A moment bootstrap for the spinless t–V model on the comb at n = 1/4

Spinless fermions move on an infinite one-dimensional lattice with sites A and B in each cell. Each cell's bonds, with the far end's cell offset in brackets, are of two types:
  α (backbone): A–A(1), with t = 1, V = 3
  β (teeth): A–B, with t = 0.5, V = 1.5
Coordination numbers are 3 for A, and 1 for B.

  H = Σ_bonds [−t T_ij + V n_i n_j],

with T_ij = c†_i c_j + h.c. and n_i = c†_i c_i. There are n = 1/4 fermions per site, or 1/2 per cell, and e is the ground-state energy per site. Which families of operators raise the lower bound on e most?

Bounds on e are rounded outwards (lower ones down, upper ones up). Gaps and percentages come from the rounded bounds.

For any operators O_a, the matrix ⟨O_a† O_b⟩ is positive semidefinite. The expectation values (moments) of a ground state averaged over the symmetries of H obey this. So the least energy of all symmetric moments that do, and that have the given density, is a lower bound, which a sum of squares certifies. Sites are named by position, so B1 is site B of cell 1. The equations of motion
  [c(A1), H] = −[c(A0) + c(A2)] − 0.5 c(B1) + 3 [n(A0) + n(A2)] c(A1) + 1.5 n(B1) c(A1),
  [c(B0), H] = −0.5 c(A0) + 1.5 n(A0) c(B0)
suggest which O to try.

Positive density matrices on single bonds, kept throughout, give e ≥ −0.52951. At that optimum the amplitudes g = ⟨c†_i c_j⟩ around site A have Σg² = 2 × 0.4736² + 0.1118² ≈ 0.461, above Pauli's limit ⟨n⟩(1 − ⟨n⟩) = 0.474 × 0.526 ≈ 0.249. Operators are taken from windows: those of radius 0 to 9, counted in bonds, around the sites A0 A1 hold 2, 6, 10, 14, …, 34 and 38 sites. Taking as O every c_i and c†_i in the largest window gives −0.36956. With windows of radius 0, 1, 2, 3, 5, 8 and 9 this bound is −0.52951, −0.39675, −0.37985, −0.37428, −0.37095, −0.36973 and −0.36956.

Upper bounds come from trial states. Uncorrelated sites, filled at random, have energy 9/64. A Hartree–Fock state with about equal densities on equivalent sites gives e ≤ −0.26540. Matrix-product states of bond dimension 16, 40 and 100 give e ≤ −0.29182, −0.29200 and −0.29202. A gap is the distance from a lower bound to −0.29202, relative to the energy 9/64 + 0.29202 ≈ 0.43265 gained over the uncorrelated sites.

Each round now tries every remaining family and keeps the best. One-site operators fill the window of radius 7, and the others that of radius 6, which has 25 bonds. Here a pair i, j is a bond; a triple i, j, k is any three connected sites; l is two bonds from i; ñ_i = n_i − ½. Adjoints are included. The 6-site ρ is the density matrix of the sites A0 A1 A2 B2 A3 A4. A ground state also has ⟨[H, O]⟩ = 0, which is tried for number-conserving O of low degree whose equation needs no new moments. Trials above a size limit were skipped. Each entry is the rise of the rounded lower bound, in percent of the distance 0.07754 from −0.36956 to the upper bound, and 0 stands for anything under 0.05.
family | new moments at first | round 1 | round 2 | round 3 | round 4
{n_i, c†_i c_j} | 160 | 15.7 | 1.8 | 0 | not tried
c_i c_j | 35 | 0 | 0 | 0 | 0
ñ_i c_j | 231 | 70.6 | kept | kept | kept
c†_i c_j c_k | 735 | 0 | 18.7 | not tried | not tried
ñ_i ñ_j c_k | 764 | 34.2 | 19.9 | kept | kept
c†_i c_l | 133 | 0 | 0 | 0 | not tried
c_i c_l | 70 | 0 | 0 | 0 | not tried
ñ_i c_l | 402 | 0 | 17.6 | not tried | not tried
6-site ρ | 242 | 62.0 | 10.9 | 1.4 | kept
⟨[H, O]⟩ = 0 | 0 | no equations | 3.2 | 0.7 | 1.0
Once ñ_i c_j is in, the gain from c†_i c_j c_k grows from 0% to 18.7%. Once ñ_i c_j is in, the gain from ñ_i c_l grows from 0% to 17.6%. Most of what 6-site ρ offered in round 1 is also supplied by ñ_i c_j.

In the ladder each row adds to those above it. The last columns are some uncertified means at one optimum. Sums and limits use their unrounded values.
added | moments | largest matrix | seconds for this solve alone | lower bound | gap | T_ij on α | n_i n_j on α | T_ij on β | n_i n_j on β | Σg² | Pauli's limit
bonds only | 6 | 2 | <0.1 | −0.52951 | 55% | 0.947 | 0.000 | 0.224 | 0.000 | 0.461 | 0.249
c_i | 59 | 38 | <0.1 | −0.36956 | 18% | 0.579 | 0.000 | 0.321 | 0.000 | 0.193 | 0.245
ñ_i c_j | 290 | 88 | 0.5 | −0.31481 | 5.3% | 0.475 | 0.012 | 0.385 | 0.002 | 0.150 | 0.225
ñ_i ñ_j c_k | 1379 | 196 | 9 | −0.29941 | 1.7% | 0.472 | 0.016 | 0.364 | 0.005 | 0.145 | 0.224
6-site ρ | 1546 | 196 | 13 | −0.29832 | 1.5% | 0.470 | 0.017 | 0.371 | 0.005 | 0.145 | 0.223
⟨[H, O]⟩ = 0 | 1546 | 196 | 12 | −0.29757 | 1.3% | 0.471 | 0.018 | 0.369 | 0.004 | 0.145 | 0.224

From the bound −0.29757 after round 4, leaving out c_i costs 0.00908; ñ_i ñ_j c_k costs 0.00603; ñ_i c_j costs 0.00379; 6-site ρ costs 0.00132; ⟨[H, O]⟩ = 0 costs 0.00075.

The gap 0.00555 of the best bound splits among the terms of H by the difference of their uncertified means:
term | coefficient per site | mean in the bound | in the best trial state | part of the gap
T_ij on α bonds | −0.5 | 0.47118 | 0.46278 | 0.00420
n_i n_j on α bonds | 1.5 | 0.01800 | 0.01963 | 0.00245
T_ij on β bonds | −0.25 | 0.36899 | 0.37918 | −0.00255
n_i n_j on β bonds | 0.75 | 0.00437 | 0.00629 | 0.00144
These approximate parts add up to 0.00554.

Result: −0.29757 ≤ e ≤ −0.29202, a gap of 1.3%. The best mean-field energy found, −0.26540, is too high by 0.02662 to 0.03217.